Weighted cluster bounds for the Kondo lattice model on the simple cubic lattice at n = 2/3

Spin-½ electrons move on an infinite three-dimensional lattice. Each site i also has a localized spin ½, labelled i′. The bond vectors, in the lattice basis, are (1,0,0), (0,1,0), (0,0,1). Each site has six bonds.

  H = −Σ_bonds t T_ij + Σ_sites J_K S_i·S_i′,

with T_ij = Σ_σ (c†_iσ c_jσ + h.c.), n_i = n_i↑ + n_i↓ and S_i the spin at i. Here t = 1 and J_K = 6. There are n = 2/3 electrons per site, and e is the ground-state energy per site. How well do clusters of 2 to 6 sites, and stars, bound e from below?

Bounds are rounded outwards (lower ones down, upper ones up), and levels are rounded down unless marked “about”. Unless stated otherwise, gaps and percentages come from the printed numbers.

Single bonds. Sharing each site's terms equally among its bonds writes H as a sum of two-site operators h.
  3 per cell: h = −T_12 + (S_1·S_1′ + S_2·S_2′). With N = 0 to 4 electrons the lowest levels are 0, −0.25 − 0.5√7 ≥ −1.5729, −2.3074, −0.25 − 0.5√7 ≥ −1.5729 and 0.
A bond holds N = 4/3 on average, and the cheapest mixture has N = 1 and 2, with weights 2/3 and 1/3, so e ≥ 3 × [2/3 × (−1.5729) + 1/3 × (−2.3074)] = −5.4532.

Stars. Give each site its own terms, with μ = −3.5, and half of each of its bonds. Its neighbours then enter through a single orbital 2, with hopping ½√(Σt²).
  Σt² = 6 × 1², so h = −√1.5 T_12 + 6 S_1·S_1′ + 3.5 n_1, with lowest levels 0, −0.5 − 0.5√7 ≥ −1.8229, −1.6936, 3 − 0.5√70 ≥ −1.1834 and 7 for N = 0 to 4.
So e ≥ −1.8229 − 3.5 × 2/3 ≥ −4.1563.

Upper bounds come from trial states. Uncorrelated sites, filled at random so as to minimize just the on-site terms, have energy −3. A Fermi sea among frozen local spins (hardly any net spin) gives e ≤ −2.1943. Separate rods holding 1/2 of the bonds, in matrix-product states of bond dimension 120, give e ≤ −3.4777. A gap is the distance from a lower bound to −3.4777, relative to the energy −3 + 3.4777 = 0.4777 gained over the uncorrelated sites.

Anderson's clusters. Averaging a ground state over the lattice's symmetries keeps its energy and gives equivalent terms equal means. So if a cluster operator h has the same total coefficient, for each type of term, as one cell of H − μ Σ n_i, then e − (2/3)μ = ⟨h⟩, which is at least the lowest level λ of h over all sectors of particle number and Sᶻ. Each bound has its own best μ, and a cluster's means refer to a mixture of the lowest states of h with the right density. The table gives the lower bound on e when each total is shared equally, and when the shares are optimized. Sites are named by position, so 100 is the site at (1,0,0).
row | sites | shape | bonds | largest sector | equal weights | optimized | gap | seconds
(a) | 000 001 010 | path | 2 | 56 | −5.1270 | −4.9042 | 299% | <0.1
(b) | 000 001 010 011 | 4-ring | 4 | 346 | −4.5268 | −4.5268 | 220% | <0.1
(c) | 000 001 010 100 | star | 3 | 346 | −4.8316 | −4.5261 | 219% | 0.1
(d) | 000 001 010 011 100 | 4-ring, one dangling site | 5 | 2252 | −4.5198 | −4.4250 | 198% | 1
(e) | 001 010 011 012 021 | star | 4 | 2252 | −4.6643 | −4.3079 | 174% | 0.7
(f) | 000 001 010 011 100 101 | two 4-rings | 7 | 15184 | −4.3883 | −4.3465 | 182% | 43
(g) | 001 010 011 012 021 111 | star | 5 | 15184 | −4.5486 | −4.1625 | 143% | 37
With equal weights (e) and (g) each lose to some smaller cluster. Optimized, (e) with 5 sites beats every equal-weight row. At equal size, optimized (c) beats (b), (e) beats (d) and (g) beats (f) despite having fewer bonds. No row reaches the star bound.

Number the sites as listed, from 1. Row (a) has bonds 12 13. Its optimized weights, at μ = −3.33, round to
  h = −3(T_12 + T_13)/2 + 4.02 S_1·S_1′ + 1.98(S_2·S_2′ + S_3·S_3′)/2 + 2.18 n_1 + 1.15(n_2 + n_3)/2.
With 0, 1, 2, … electrons the lowest levels are about 0.00, −2.40, −2.684, −2.660, −1.39, 0.63, 6.66. The proved minimum gives e ≥ −2.6842 − 3.33 × 2/3 = −4.9042.

Row (c) has bonds 12 13 14. Its optimized weights, at μ = −3.92, round to
  h = −3(T_12 + T_13 + T_14)/3 + 3.94 S_1·S_1′ + 2.06(S_2·S_2′ + S_3·S_3′ + S_4·S_4′)/3 + 2.31 n_1 + 1.61(n_2 + n_3 + n_4)/3.
The levels are about 0.00, −1.902, −1.912, −1.913, −1.70, −0.66, 0.37, 2.01, 7.84. The proved minimum gives e ≥ −1.9133 − 3.92 × 2/3 ≥ −4.5267. A separate certificate, not shown, has less rounded coefficients, and its own minimum over all particle numbers gives −4.5261.

Row (d) has bonds 12 13 15 24 34. Its optimized weights, at μ = −3.74, round to
  h = −1.62(T_12 + T_13)/2 − 0.56 T_15 − 0.82(T_24 + T_34)/2 + 2.34 S_1·S_1′ + 2.33(S_2·S_2′ + S_3·S_3′)/2 + 0.93 S_4·S_4′ + 0.4 S_5·S_5′ + 1.4 n_1 + 1.57(n_2 + n_3)/2 + 0.51 n_4 + 0.26 n_5.
The levels are about 0.00, −1.34, −1.83, −1.932, −1.930, −1.74, −1.08, 0.09, 1.77, 3.75, 7.48. The proved minimum gives e ≥ −1.9324 − 3.74 × 2/3 ≥ −4.4258. A separate certificate with less rounded coefficients gives −4.4250.

Row (e) has bonds 13 23 34 35. In its certificate, at μ = −3.89, h is the sum over rows of the coefficient times the average of the operators.
operators | equal share | mean at equal shares (uncertified) | optimized coefficient, rounded
S_i·S_i′, total 6:
  S_1·S_1′, S_2·S_2′, S_4·S_4′, S_5·S_5′ | 4/5 | −0.42 | 2.18
  S_3·S_3′ | 1/5 | −0.15 | 3.82
n_i, total 3.89:
  n_1, n_2, n_4, n_5 | 4/5 | 0.64 | 1.66
  n_3 | 1/5 | 0.77 | 2.23
The terms that leave no choice add −3(T_13 + T_23 + T_34 + T_35)/4.
The levels are about 0.00, −1.711, −1.714, −1.715, −1.714, −1.54, −0.71, 0.11, 0.93, 2.24, 7.78. The proved minimum gives e ≥ −1.7147 − 3.89 × 2/3 ≥ −4.3081. A separate certificate with less rounded coefficients gives −4.3079. Equal weights let ⟨S_3·S_3′⟩ exceed ⟨S_1·S_1′⟩ by 0.27, and the optimum brings both to about −0.44.

Reweighting (e) gains 0.3564, or 30% of its gap at equal weights. By the unrounded bounds of separate runs, reweighting only S_i·S_i′ gives 51% of that gain and only n_i gives 4%.

The gap 0.8302 of (e) splits among the terms of H by the difference of their uncertified means:
term | coefficient per site | mean in the bound | in the best trial state | part of the gap
T_ij | −3 | 0.5500 | 0.1950 | 1.065
S_i·S_i′ | 6 | −0.4430 | −0.4821 | −0.235

Result: −4.1563 ≤ e ≤ −3.4777, a gap of 142%. The lower bound comes from the stars, as worked above.